Raising a lower bound one Pauli string at a time: three C–H σ bonds of the molecule CH₄OS (SMILES COS)

The molecule CH₄OS (SMILES COS). Bond lengths in Å: C–H4, C–H5, C–H6 1.09. We keep 6 electrons in 6 localized RHF/6-31G* orbitals, and freeze the other 28. Filled in the mean field: 1 = σ(C–H4), 2 = σ(C–H5), 3 = σ(C–H6). Empty: 4 = σ*(C–H4), 5 = σ*(C–H6), 6 = σ*(C–H5).

We keep only the states in which each of the orbital pairs (1, 4), (2, 6) and (3, 5) holds one up and one down electron. Each electron is then a qubit, which is 0 in the first orbital of its pair and 1 in the second. Qubits 1, 2 and 3 are the pairs' up electrons, and 4, 5 and 6 their down electrons. Leaving out states can only raise the energy, so a lower bound for these qubits is not one for the whole active space. In Pauli strings, with rounded coefficients in millihartree and without its constant or any very small terms, H is defined as the average of this sum and its image under the exchange of qubits 1 ↔ 4, 2 ↔ 5 and 3 ↔ 6:
7 X1 − 858 Z1 + 4 X2 − 860 Z2 + 6 X3 − 860 Z3 + 54 X1X2 − 3 X1Z2 − 3 Z1X2 + 54 X1X3 − 2 X1Z3 − 3 Z1X3 + 156 X1X4 + 8 X1Z4 + 14 Z1Z4 + 82 X1X5 − 5 X1Z5 − 5 Z1X5 + 82 X1X6 − 5 X1Z6 − 5 Z1X6 + 54 X2X3 − 2 X2Z3 − 3 Z2X3 + 157 X2X5 + 10 X2Z5 + 14 Z2Z5 + 82 X2X6 − 4 X2Z6 − 5 Z2X6 + 156 X3X6 + 10 X3Z6 + 14 Z3Z6

E₀ is the lowest eigenvalue of this H. Its energy is linear in the moments, the expectation values of Pauli strings. As H is real, we can take the state to be real, so that strings with an odd number of Y's have moment zero. We also average the state over the exchange, so that a string and its image have the same moment. Minimizing ⟨H⟩ over all values of the moments that meet a chosen set of necessary conditions is a semidefinite program, and gives a lower bound (the moment or sum-of-squares hierarchy, or bootstrap).

The conditions that we impose are:
- Box bounds: every moment is within ±1.
- The square O†O has ⟨O†O⟩ ≥ 0 for every real combination O of the operators in a chosen basis, so that their moment matrix ⟨A†B⟩ is positive semidefinite. The basis can hold 1 and any string on one or two qubits, times i if it has an odd number of Y's. Products follow from X² = Y² = Z² = 1, XY = iZ, YZ = iX and ZX = iY. A moment enters the program when it first appears in H or in a condition, so a larger basis can bring new unknowns. So we test a candidate on the known part of its matrix, leaving out the operators whose products with it are new moments.

This H is small enough to diagonalize, so we do that first. To make a trial state, we take the main kets of the exact lowest state, and optimize and round their amplitudes. This trial state, which we don't normalize, gives an upper bound. Its kets give the qubits in order, with Z = 1 on 0 and Z = −1 on 1.
ψ = 500|000000⟩ − 44|100100⟩ − 44|010010⟩ − 44|001001⟩ − 10|010100⟩ − 10|001100⟩ − 10|100010⟩ − 10|001010⟩ − 10|100001⟩ − 10|010001⟩ − 4|110000⟩ − 4|101000⟩ − 4|011000⟩ − 4|000110⟩ + 4|110110⟩ − 4|000101⟩ + 4|101101⟩ − 4|000011⟩ + 4|011011⟩ + |101110⟩ + |011110⟩ + |110101⟩ + |011101⟩ + |110011⟩ + |101011⟩
Its energy is U ≈ −2583.315, and its correlation energy, counted from its first ket, is 47. By the gap we mean U minus the lower bound, and by a gain or loss a rise or fall of the lower bound. We also use E₀ to judge our progress and decide when to stop.

We start with these operators in the basis:
Basis: 1, X1, Z1, X2, Z2, X3, Z3, X4, Z4, X5, Z5, X6, Z6
The bound is then −3089.

At each step we look for single operators or small groups that would rule out the current minimizer, and shortlist them, mainly by cheap estimates that use ψ. We try each candidate by solving again, and keep the one that raises the bound most per operator. Those that we show or work through are picked afterwards: the winner, and a sample that favours large gains and violations. Choices are made before rounding, and ties or very near ties are broken arbitrarily. Gains, losses and computed bounds follow from the rounded gaps, so a very small gain or loss shows as zero. Moments, matrix entries, weights and other diagnostics are each rounded from unrounded values, so they can disagree in the last digits, or show as zero when small. Numbers are computed in floating point unless they are called proved. Proved bounds are rounded outwards, and the windows between them come from the printed numbers, as do percentages. By the minimizer we mean the optimal moments, taken near their analytic centre if they aren't unique.

The dual solution is a certificate: it writes ⟨H⟩ as the bound plus nonnegative terms, such as weighted squares. A term's slack is its value in ψ, so the slacks add up to the gap and show where the bound, or ψ, falls short. In a tight certificate, an operator's square can therefore have a large weight only if the operator nearly annihilates ψ. A certificate's split into squares isn't unique, so squares that we quote in different places can come from different splits. If a square averages to −v at the minimizer, forcing it up to zero should raise the bound by about kv²/2, where k is its stiffness. A new operator often gains more than that, since it allows other squares too. One extra solve gives the stiffness of every square: 1/k = gᵀ(∇²Φ)⁻¹g, where g is the gradient of that average with respect to the independent moments, and Φ = −μ Σ log det is the interior-point solver's barrier, summed over the blocks and scalar inequalities, at the central path's point with μ = gap/200. These estimates can be a poor guide, so we leave them out of a step's table, or its set of worked examples, if that has an estimate far above the gap.

Step 1. The gap is 506. We try 29 candidates, and show 6.
The off-diagonal moments that lower the minimizer's energy most, relative to ψ, are ⟨X2X5⟩ = −1.00 (−0.17 in ψ; coefficient 157 in ⟨H⟩, counting every term with this moment), ⟨X1X4⟩ = −1 (−0.17 in ψ; coefficient 156 in ⟨H⟩), ⟨X3X6⟩ = −1 (−0.17 in ψ; coefficient 156 in ⟨H⟩) and ⟨X1X6⟩ = −1 (−0.04 in ψ; coefficient 82 in ⟨H⟩).
add | lowest eigenvector of the enlarged matrix | eigenvalue −v | eigenvector's square in ψ | k | kv²/2 | gain
iY3 | 0.8 X3 + 0.5 iY3 − 0.1 X1 − 0.1 X2 + … | −0.55 | 0.16 | 550 | 83 | 194
iY1 | 0.8 X1 + 0.5 iY1 − 0.1 X2 − 0.1 X3 + … | −0.55 | 0.16 | 550 | 83 | 194
iY4 | 0.8 X4 + 0.5 iY4 + 0.1 X1 + 0.1 X2 + … | −0.55 | 0.16 | 550 | 83 | 194
X1Z4 | 0.7 X1 + 0.5 X4 − 0.5 X1Z4 + … | −0.41 | 0.18 | 7300 | 614 | 145
Y3Y4, Z3Z4 | 0.7 Z3Z4 − 0.5 Y3Y4 − 0.3 Z3 − 0.3 Z4 + … | −0.48 | 0.26 | 300 | 35 | 44
iY5Z6 | 0.8 X5 + 0.5 iY5Z6 + 0.2 X1 + 0.2 X2 + … | −0.53 | 0.17 | 660 | 93 | 174
We keep iY3. To see why iY3 and X3 go together, note that iY3|000000⟩ = −X3|000000⟩. So this ket of ψ is annihilated by iY3 + X3. Its square averages to 0.034 in ψ, against 1.0 for iY3 alone. The new certificate has iY3 in the square of X3 + 0.98 iY3 + 0.19 X6 + 0.09 X4 + …, with weight 410.

Step 2. The gap is 312. We try 29 candidates, and show 14.
Terms with most slack, taking at most one from each block: the square of X5 + 0.99 X2 + 0.98 X4 + 0.97 X1 + … with weight 51 has 151.
(a) The minimizer has ⟨X1X2⟩ = 1 (−0.01 in ψ; coefficient 54 in ⟨H⟩) and ⟨Z2⟩ = 1. For O = X2 − 0.7 X1 + 0.7 iY2,
⟨O†O⟩ = 1.98 − 1.4⟨X1X2⟩ − 1.4⟨Z2⟩ = 1.98 − 1.40 − 1.40 = −0.82, against 0.62 in ψ.
Adding iY2 would bring in the new moment ⟨Y2Y3⟩. It gains 170.
(b) The minimizer has ⟨X1X4⟩ = −1.00 (−0.17 in ψ; coefficient 156 in ⟨H⟩) and ⟨Z1Z2⟩ = 1. For O = Z1 − 0.7 Z2 + 0.7 iY1X4,
⟨O†O⟩ = 1.98 − 1.4⟨Z1Z2⟩ + 1.4⟨X1X4⟩ = 1.98 − 1.40 − 1.40 = −0.82, against 0.38 in ψ.
Adding iY1X4 would bring in the new moments ⟨Y1Y4⟩ and ⟨Y1Y3X4⟩. It gains 140.
Gains from other candidates: iY1 → 169; iY4 → 169; iY5 → 170; Y1Y2 and Z1Z2 → 29; iZ1Y2 → 153; iX1Y4 → 140; Z1X4 → 140; iY2Z3 → 121; Z2X5 → 141; iY4Z5 → 152; iZ4Y5 → 153; iY4Z6 → 121.
We keep iY2. Note that iY2|000000⟩ = −X2|000000⟩. So this ket of ψ is annihilated by iY2 + X2. Its square averages to 0.034 in ψ, against 1.0 for iY2 alone. The new certificate has iY2 in the square of X2 + 0.98 iY2 + 0.19 X5 + 0.09 X4 + …, with weight 410.

Step 3. The gap is 142.4. We try 29 candidates, and show 7.
Terms with most slack: the square of X4 + 0.99 X1 + 0.18 X3 + 0.18 X2 + … with weight 79 has 125.
(a) The minimizer has ⟨X1X4⟩ = −1.00 (−0.17 in ψ; coefficient 156 in ⟨H⟩) and ⟨Z1⟩ = 1. For O = X1 + 0.7 iY1 + 0.7 X4,
⟨O†O⟩ = 1.98 − 1.4⟨Z1⟩ + 1.4⟨X1X4⟩ = 1.98 − 1.40 − 1.40 = −0.82, against 0.36 in ψ.
Adding iY1 would bring in the new moments ⟨Y1Y2⟩ and ⟨Y1Y3⟩. It gains 139.3.
(b) For O = Z1 + 0.7 iY1X4 − 0.7,
⟨O†O⟩ = 1.98 + 1.4⟨X1X4⟩ − 1.4⟨Z1⟩ = 1.98 − 1.40 − 1.40 = −0.82, against 0.36 in ψ.
Adding iY1X4 would bring in the new moments ⟨Y1Y4⟩, ⟨Y1Y2X4⟩ and ⟨Y1Y3X4⟩. It gains 135.7.
Gains from other candidates: iY1Z2 → 97.2; Z1Z3, Y1Y4 and Z1Z4 → 136.4; iX1Y4 → 135.7; Z1X4 → 135.7; iZ2Y4 → 95.9.
We keep iY1. Note that iY1|000000⟩ = −X1|000000⟩. So this ket of ψ is annihilated by iY1 + X1. Its square averages to 0.034 in ψ, against 1.0 for iY1 alone. The new certificate has iY1 in the square of X1 + 0.98 iY1 + 0.19 X4 + 0.008 Z1 + …, with weight 410, and its cross terms with iY1 supply 6.5 of the coefficient 7 of ⟨X1⟩ in ⟨H⟩.

Step 4. The gap is 3.12. We try 30 candidates, and show 10.
Terms with most slack: the square of Z3 + Z6 + Z2 − 5.87 + … with weight 2.3 has 1.0.
Off the diagonal, the energy is lowered most by ⟨X2X5⟩ = −0.187 (−0.173 in ψ; coefficient 157 in ⟨H⟩), ⟨X1X4⟩ = −0.186 (−0.173 in ψ; coefficient 156 in ⟨H⟩) and ⟨X3X6⟩ = −0.186 (−0.173 in ψ; coefficient 156 in ⟨H⟩).
The minimizer has ⟨Z2Z6⟩ = 0.931 (0.97 in ψ), ⟨Z2⟩ = 0.9803, ⟨Z3⟩ = 0.981 and ⟨X2X5⟩ = −0.187. For O = iY2 + 0.7 X2 − 0.36 iY2Z6 + 0.12 X5,
⟨O†O⟩ = 1.634 − 1.4⟨Z2⟩ − 0.72⟨Z3⟩ + 0.504⟨Z2Z6⟩ + 0.168⟨X2X5⟩ = 1.6340 − 1.3724 − 0.7063 + 0.4692 − 0.0314 = −0.0069, against 0.0090 in ψ.
Adding iY2Z6 would bring in the new moments ⟨Y2Y6⟩, ⟨Y1Y2Z6⟩ and ⟨Y2Y3Z6⟩, and give the enlarged matrix the lowest eigenvalue −0.0054, whose eigenvector's square has stiffness 480, which suggests a gain of 0.01. It gains 0.00.
Other candidates:
add | eigenvector | −v | in ψ | k | kv²/2 | gain
X1X4 | 0.4 Z1 + 0.4 Z4 − 0.1 X1X4 − 0.8 | −0.022 | 0.0019 | 14000 | 3.4 | 0.90
X2Z5 | 0.8 X2 + 0.4 iY2 − 0.4 X2Z5 + 0.1 X5 + … | −0.023 | 0.0017 | 14000 | 3.7 | 0.91
X1Z4 | 0.8 X1 + 0.4 iY1 − 0.4 X1Z4 + 0.1 X4 + … | −0.023 | 0.0017 | 14000 | 3.7 | 0.91
Z1Z4 | 0.5 Z1 + 0.5 Z4 − 0.5 Z1Z4 − 0.5 | −0.038 | 0.031 | 4200 | 3.0 | 0.52
iZ2Y3 | 0.8 X3 + 0.5 iZ2Y3 + 0.3 iY3 + 0.1 X6 + … | −0.014 | 0.0094 | 61 | 0.01 | 0.01
X2X5 | 0.4 Z2 + 0.4 Z5 − 0.1 X2X5 − 0.8 | −0.023 | 0.0019 | 14000 | 3.7 | 0.91
Z2Z5 | 0.5 Z2 + 0.5 Z5 − 0.5 Z2Z5 − 0.5 | −0.039 | 0.031 | 4100 | 3.1 | 0.52
X3Z6 | 0.8 X3 + 0.4 iY3 − 0.4 X3Z6 + 0.1 X6 + … | −0.022 | 0.0017 | 14000 | 3.4 | 0.90
iY5Z6 | 0.7 X5 + 0.7 iY5Z6 + 0.1 X2 + 0.03 X1 + … | −0.011 | 0.017 | 43 | <0.01 | 0.00
We keep X2Z5. Note that X2Z5|000000⟩ = X2|000000⟩. So this ket of ψ is annihilated by X2Z5 − X2. Its square averages to 0.034 in ψ, against 1.0 for X2Z5 alone. The new certificate has X2Z5 in the square of X2 + 0.53 iY2 − 0.46 X2Z5 + 0.18 X5 + …, with weight 29.

Step 5. The gap is 2.205. We try 30 candidates, and show 8.
Off the diagonal, the energy is lowered most by ⟨X1X4⟩ = −0.186 (−0.173 in ψ; coefficient 156 in ⟨H⟩), ⟨X3X6⟩ = −0.186 (−0.173 in ψ; coefficient 156 in ⟨H⟩) and ⟨X2X5⟩ = −0.1753 (−0.1732 in ψ; coefficient 157 in ⟨H⟩).
The minimizer has ⟨Z1Z3⟩ = 0.993 (0.966 in ψ) and ⟨X1X4⟩ = −0.186. For O = Z4 − Z6 + 0.2 iX1Y4,
⟨O†O⟩ = 2.04 − 2⟨Z1Z3⟩ + 0.4⟨X1X4⟩ = 2.040 − 1.986 − 0.074 = −0.020, against 0.038 in ψ.
Adding iX1Y4 would bring in the new moments ⟨Y1Y4⟩, ⟨X1Y2Y4⟩ and ⟨X1Y3Y4⟩, and give eigenvalue −0.015 and stiffness 48, so we expect 0.005. It gains 0.000. The new minimizer satisfies this square mainly by moving ⟨Z1Z3⟩ from 0.993 to 0.974.
Other candidates:
add | eigenvector | −v | in ψ | k | kv²/2 | gain
X1X4 | 0.4 Z1 + 0.4 Z4 − 0.1 X1X4 − 0.8 | −0.022 | 0.0019 | 14000 | 3.4 | 0.903
X1Z4 | 0.8 X1 + 0.4 iY1 − 0.4 X1Z4 + 0.1 X4 + … | −0.023 | 0.0017 | 14000 | 3.7 | 0.910
Z1Z4 | 0.5 Z1 + 0.5 Z4 − 0.5 Z1Z4 − 0.5 | −0.038 | 0.031 | 4500 | 3.2 | 0.520
Z3Z4 | 0.5 Z3 + 0.5 Z4 − 0.5 Z3Z4 − 0.5 | −0.031 | 0.0019 | 30 | 0.014 | 0.000
X3X6 | 0.4 Z3 + 0.4 Z6 − 0.1 X3X6 − 0.8 | −0.022 | 0.0019 | 14000 | 3.4 | 0.899
X3Z6 | 0.8 X3 + 0.4 iY3 − 0.4 X3Z6 + 0.1 X6 + … | −0.022 | 0.0017 | 14000 | 3.4 | 0.906
Z3Z6 | 0.5 Z3 + 0.5 Z6 − 0.5 Z3Z6 − 0.5 | −0.038 | 0.031 | 4600 | 3.3 | 0.519
We keep X1Z4. Note that X1Z4|000000⟩ = X1|000000⟩. So this ket of ψ is annihilated by X1Z4 − X1. Its square averages to 0.034 in ψ, against 1.0 for X1Z4 alone. The new certificate has X1Z4 in the square of X1 + 0.53 iY1 − 0.46 X1Z4 + 0.17 X4 + …, with weight 29.

Step 6. The gap is 1.295. We try 29 candidates, and show 9.
add | eigenvector | −v | in ψ | k | kv²/2 | gain
iY1Z4 | 0.5 X1Z4 + 0.5 iY1 + 0.4 iY1Z4 + 0.4 X2 + … | −0.0028 | 0.0015 | 15000 | 0.059 | 0.038
X1X5, iY1X5 | 0.5 X1X5 + 0.5 Z4 + 0.4 iY1X5 − 0.4 + … | −0.024 | 0.011 | 92 | 0.026 | 0.012
X2X4, iX2Y4 | 0.5 X2X4 + 0.5 Z1 + 0.4 iX2Y4 − 0.4 + … | −0.024 | 0.011 | 92 | 0.026 | 0.013
iY2Z5 | 0.5 X2Z5 + 0.5 iY2 + 0.4 iY2Z5 + 0.4 X1 + … | −0.0028 | 0.0014 | 14000 | 0.055 | 0.038
X3X6 | 0.4 Z3 + 0.4 Z6 − 0.1 X3X6 − 0.8 | −0.022 | 0.0019 | 15000 | 3.6 | 0.900
X3Z6 | 0.8 X3 + 0.4 iY3 − 0.4 X3Z6 + 0.1 X6 + … | −0.022 | 0.0017 | 15000 | 3.6 | 0.907
Z3Z6 | 0.5 Z3 + 0.5 Z6 − 0.5 Z3Z6 − 0.5 | −0.038 | 0.031 | 5100 | 3.7 | 0.519
X4Z5 | 0.6 X2 − 0.5 X2Z5 + 0.5 X4Z5 − 0.5 X4 + … | −0.038 | 0.0071 | 28 | 0.020 | 0.016
Z4X5 | 0.6 X1 − 0.5 X1Z4 + 0.5 Z4X5 − 0.5 X5 + … | −0.038 | 0.0071 | 28 | 0.020 | 0.016
We keep X3Z6. The new certificate has X3Z6 in the square of X3 + 0.53 iY3 − 0.46 X3Z6 + 0.17 X6 + …, with weight 29.

Step 7. The gap is 0.388. We try 29 candidates, and show 11.
Terms with most slack: the square of X3 + X2 + 0.98 X1 + 0.88 iY3 + … with weight 148 has 0.15.
The minimizer has ⟨Z1X2X4⟩ = −0.086 (−0.04 in ψ; coefficient 0 in ⟨H⟩), ⟨Z1⟩ = 0.983, ⟨Z2⟩ = 0.982 and ⟨X1X5⟩ = −0.038. For O = X5 + iY5 + X1Z4 − 0.9 X1,
⟨O†O⟩ = 3.81 − 2⟨Z2⟩ + 2⟨Z1X2X4⟩ − 1.8⟨X1X5⟩ − 1.8⟨Z1⟩ = 3.810 − 1.964 − 0.172 + 0.068 − 1.769 = −0.027, against 0.064 in ψ.
Adding iY5 would bring in the new moments ⟨Y1Y5⟩, ⟨Y2Y5⟩ and ⟨Y2Y6⟩, and give eigenvalue −0.033 and stiffness 110, so we expect 0.060. It gains 0.102.
Gains from other candidates: iY4 → 0.102; iY6 → 0.102; Z1X2 and X2Z4 → 0.019; Z1X4 → 0.088; X1X5 and iY1X5 → 0.011; Z2X5 → 0.090; Z3X5 → 0.016; Z3X6 → 0.088; Z4X6 → 0.015; Z5X6 → 0.015.
We keep iY5.

Step 8. The gap is 0.286. We try 30 candidates, and show 9.
The minimizer has ⟨Z1X3X4⟩ = −0.105 (−0.04 in ψ; coefficient 0 in ⟨H⟩), ⟨Z1⟩ = 0.983, ⟨Z3⟩ = 0.983 and ⟨X1X6⟩ = −0.039. For O = X6 + iY6 + X1Z4 − 0.9 X1,
⟨O†O⟩ = 3.81 − 2⟨Z3⟩ + 2⟨Z1X3X4⟩ − 1.8⟨X1X6⟩ − 1.8⟨Z1⟩ = 3.810 − 1.966 − 0.210 + 0.070 − 1.769 = −0.065, against 0.064 in ψ.
Adding iY6 would bring in the new moments ⟨Y1Y6⟩ and ⟨Y3Y6⟩, and give eigenvalue −0.033 and stiffness 270, so we expect 0.15. It gains 0.091.
Gains from other candidates: iY4 → 0.090; Z1X3 → 0.024; Z1X3 and Z1X4 → 0.072; Z1X4 → 0.071; Z2X5 → 0.021; iZ2Y6 → 0.035; X4Z6 → 0.035; Z4X6 → 0.035.
We keep iY6.

Step 9. The gap is 0.195. We try 29 candidates, and show 8.
Terms with most slack: the square of X1 + 0.92 iY1 + 0.49 X6 + 0.49 X5 + … with weight 257 has 0.11.
add | eigenvector | −v | in ψ | k | kv²/2 | gain
iY4 | 0.5 iY4 + 0.5 X4 − 0.4 X2Z5 − 0.4 X3Z6 + … | −0.022 | 0.0013 | 91 | 0.022 | 0.062
X1X6, iY1X6 | 0.6 Z3 − 0.5 Z6 − 0.4 iY1X6 − 0.4 X1X6 + … | −0.0088 | 0.0056 | 120 | 0.005 | 0.006
X1Z6 | 0.6 X3 − 0.6 X3Z6 − 0.4 X1 + 0.3 X1Z6 + … | −0.0026 | 0.0023 | 770 | 0.003 | 0.013
Z3X4 | 0.7 X3Z6 + 0.4 Z3X4 − 0.4 X4 + 0.4 iY3 + … | −0.0079 | 0.0074 | 110 | 0.003 | 0.015
iZ3Y4 | 0.6 X2 − 0.6 X2Z5 + 0.3 X4 + 0.3 iZ3Y4 + … | −0.0064 | 0.0051 | 91 | 0.002 | 0.010
iY3Z6 | 0.7 X3Z6 + 0.5 iY3Z6 + 0.3 Z1 − 0.3 Z4 + … | −0.0011 | 0.0011 | 500 | <0.001 | 0.029
Z3X6 | 0.6 Z3X6 − 0.5 X1 − 0.5 iY1 + 0.3 iY6 + … | −0.016 | 0.0011 | 100 | 0.013 | 0.017
X4Z5 | 0.6 X2 − 0.5 X2Z5 + 0.4 X4 − 0.4 X4Z5 + … | −0.021 | 0.0089 | 35 | 0.008 | 0.014
We keep iY4.

With 9 operators added, the bound is −2583.448 and the gap is 0.133. We stop here, because little is left to gain in this way.

Putting every allowed operator into the basis would leave a gap of 0.049.

The sum-of-squares certificate for the conditions that we chose, rounded to rational numbers and verified in exact arithmetic, proves E₀ ≥ −2583.449. These are some of its main squares:
weight | operator | slack
354 | iY5 + 0.99 X5 + 0.17 X2Z5 + 0.04 X1 + … | 0.014
352 | iY6 + 0.99 X6 + 0.16 X3Z6 + 0.05 X2 + … | 0.014
351 | iY4 + 0.99 X4 + 0.16 X1Z4 + 0.05 X2 + … | 0.013
85 | X3 + 0.87 iY3 + 0.18 X6 + 0.13 X2 + … | 0.031
83 | X1 + 0.88 iY1 + 0.18 X4 + 0.11 X2 + … | 0.028
80 | X2 + 0.88 iY2 + 0.17 X5 − 0.1 X2Z5 + … | 0.025

With the trial state, we have proved −2583.449 ≤ E₀ ≤ −2583.315, a window of 0.134, or 0.29% of ψ's correlation energy. Our earlier diagonalization gave E₀ ≈ −2583.364, so the lower bound is off by 0.085 and the upper by 0.049.